Contact forces on a line: energy bounds for AAAABB with masses 1 : 2

Particles on a continuous line, at zero total momentum, have H = Σpᵢ²/2mᵢ − Σgᵢⱼ δ(xᵢ − xⱼ), with ħ = 1, masses m_A = 1 and m_B = 2, and couplings g_AA = 1, g_AB = 1 and g_BB = 1. Like particles are bosons. Bound the bottom E of the spectrum of AAAABB, and test its stability.

Bounds given as decimals are rounded outwards (lower ones down, upper ones up), and decimal values of ε down. Percentages come from the printed numbers.

Pairs. If the kinetic energy is shared out as Σaᵢⱼpᵢⱼ², with pᵢⱼ conjugate to xᵢ − xⱼ, each attractive pair contributes at least −g²/4a. With μ the reduced mass, the naive a = 1/(10μ) drops the pairs' overall motion, and Hall and Post's a = (mᵢ + mⱼ)/(2μΣm) does not. Their optimized version also mixes spectators' momenta into each pᵢⱼ (particles are numbered alphabetically). Percentages are gaps to the best upper bound, relative to its size.
The attractive pairs AA, AB and BB get a = (1/5, 3/20, 1/10) and E ≥ 6 × (−5/4) + 8 × (−5/3) − 5/2 = −70/3 (115%), or a = (1/4, 9/32, 1/4) and E ≥ 6 × (−1) + 8 × (−8/9) − 1 = −127/9 (30%). With p₁₂ = (p₁ − p₂)/2, p₁₅ = (p₁ − p₅)/2 − (1/8)(p₂ + p₃ + p₄ + p₆) and p₅₆ = (p₅ − p₆)/2, the shares can be a = (0.2933, 0.2644, 0.2024), rounded down, and E ≥ −13.92 (28%).

Orderings. Cut space into the orderings of the particles, and split each contact's g into shares y and y′ for the two orderings that meet there. In one ordering, give the particles numbers u that step up by y from left to right. Completing the squares |∂ᵢΨ + 2mᵢuᵢΨ|², with Σmu shifted to 0, absorbs those shares and leaves the energy ε = −2[Σmu² − (Σmu)²/Σm], so E ≥ min ε. One choice is y = g/2. Another is Barta's, 2mᵢuᵢ = −∂ᵢ ln ψ for ψ = exp(−Σκᵢⱼ|xᵢ − xⱼ|) with κ = μg, and then ε is ψ's local energy. Mirror images are counted together.
Here κ = 1/2 (AA), 2/3 (AB) and 1 (BB).
ordering | ε for y = g/2 | 2mu from ψ | its ε
AAAABB | −12 | −17/6, −11/6, −5/6, 1/6, 5/3, 11/3 | −91/9
AAABAB | −183/16 | −17/6, −11/6, −5/6, 1/3, 3/2, 11/3 | −95/9
AAABBA | −39/4 | −17/6, −11/6, −5/6, 1/3, 7/3, 17/6 | −103/9
AABAAB | −47/4 | −17/6, −11/6, −1, 1/2, 3/2, 11/3 | −95/9
AABABA | −159/16 | −17/6, −11/6, −1, 1/2, 7/3, 17/6 | −103/9
AABBAA | −9 | −17/6, −11/6, −1, 1, 11/6, 17/6 | −107/9
ABAAAB | −207/16 | −17/6, −7/3, −1/2, 1/2, 3/2, 11/3 | −91/9
ABAABA | −11 | −17/6, −7/3, −1/2, 1/2, 7/3, 17/6 | −11
BAAAAB | −15 | −11/3, −3/2, −1/2, 1/2, 3/2, 11/3 | −83/9
Halving is limited by BAAAAB, where u = (0, 1/2, 1, 3/2, 2, 5/2) and E ≥ −2[20 − 10²/8] = −15 (38%). Barta's choice is limited by AABBAA, and gives E ≥ −107/9 (9.6%).

Best shares. Maximizing min ε, with y + y′ ≥ g at each contact, is a convex problem, whose solution is rounded here. The last column compares its multipliers with the orderings' probabilities in the best one-term trial state, each rounded so that they add up to 1.
ordering | y | ε | probability
AAAABB | 0.5, 0.5, 0.5, 0.402, 0.5 | −10.87 | 0.112 / 0.117
AAABAB | 0.5, 0.5, 0.512, 0.598, 0.284 | −10.86 | 0.120 / 0.124
AAABBA | 0.5, 0.5, 0.505, 0.5, 0.716 | −10.86 | 0.176 / 0.168
AABAAB | 0.5, 0.62, 0.488, 0.5, 0.281 | −10.86 | 0.116 / 0.120
AABABA | 0.5, 0.615, 0.495, 0.39, 0.719 | −10.87 | 0.171 / 0.162
AABBAA | 0.5, 0.61, 0.5, 0.61, 0.5 | −10.86 | 0.099 / 0.092
ABAAAB | 0.728, 0.38, 0.5, 0.5, 0.277 | −10.87 | 0.099 / 0.106
ABAABA | 0.723, 0.385, 0.5, 0.385, 0.723 | −10.86 | 0.073 / 0.072
BAAAAB | 0.272, 0.5, 0.5, 0.5, 0.272 | −10.86 | 0.034 / 0.039
So E ≥ −10.87, and with six decimals in y, E ≥ −10.860 (0.10%, 0.09 s).

Upper bounds. The state exp(−Σ c × gap between neighbours) is continuous if each rate c depends only on the two groups that the gap separates, and an ordering then has weight Π1/c, as does its mirror image.
Barta's ψ has c = 17/6 (A|AAABB), 11/3 (B|AAAAB), 14/3 (AA|AABB), 31/6 (AB|AAAB), 16/3 (BB|AAAA), 11/2 (AAA|ABB) and 17/3 (AAB|AAB), and the weighted mean of its ε gives E ≤ −10.82. Rates (2.8, 3.8, 4.6, 5.2, 5.5, 5.5, 5.7) give −10.842, and a sum of six such terms gives −10.849 (4.0 s).

Result. The same method bounds the fragments, whose energies are the break-up thresholds. For the whole cluster, −10.860 ≤ E ≤ −10.849. The thresholds obey E(AAABB) ≥ −6.480, E(AAAAB) ≥ −5.666, E(AABB) + E(AA) ≥ −3.710 and E(AAAB) + E(AB) ≥ −3.250, and the rest are no lower than the last, so AAAABB is stable by at least 4.3.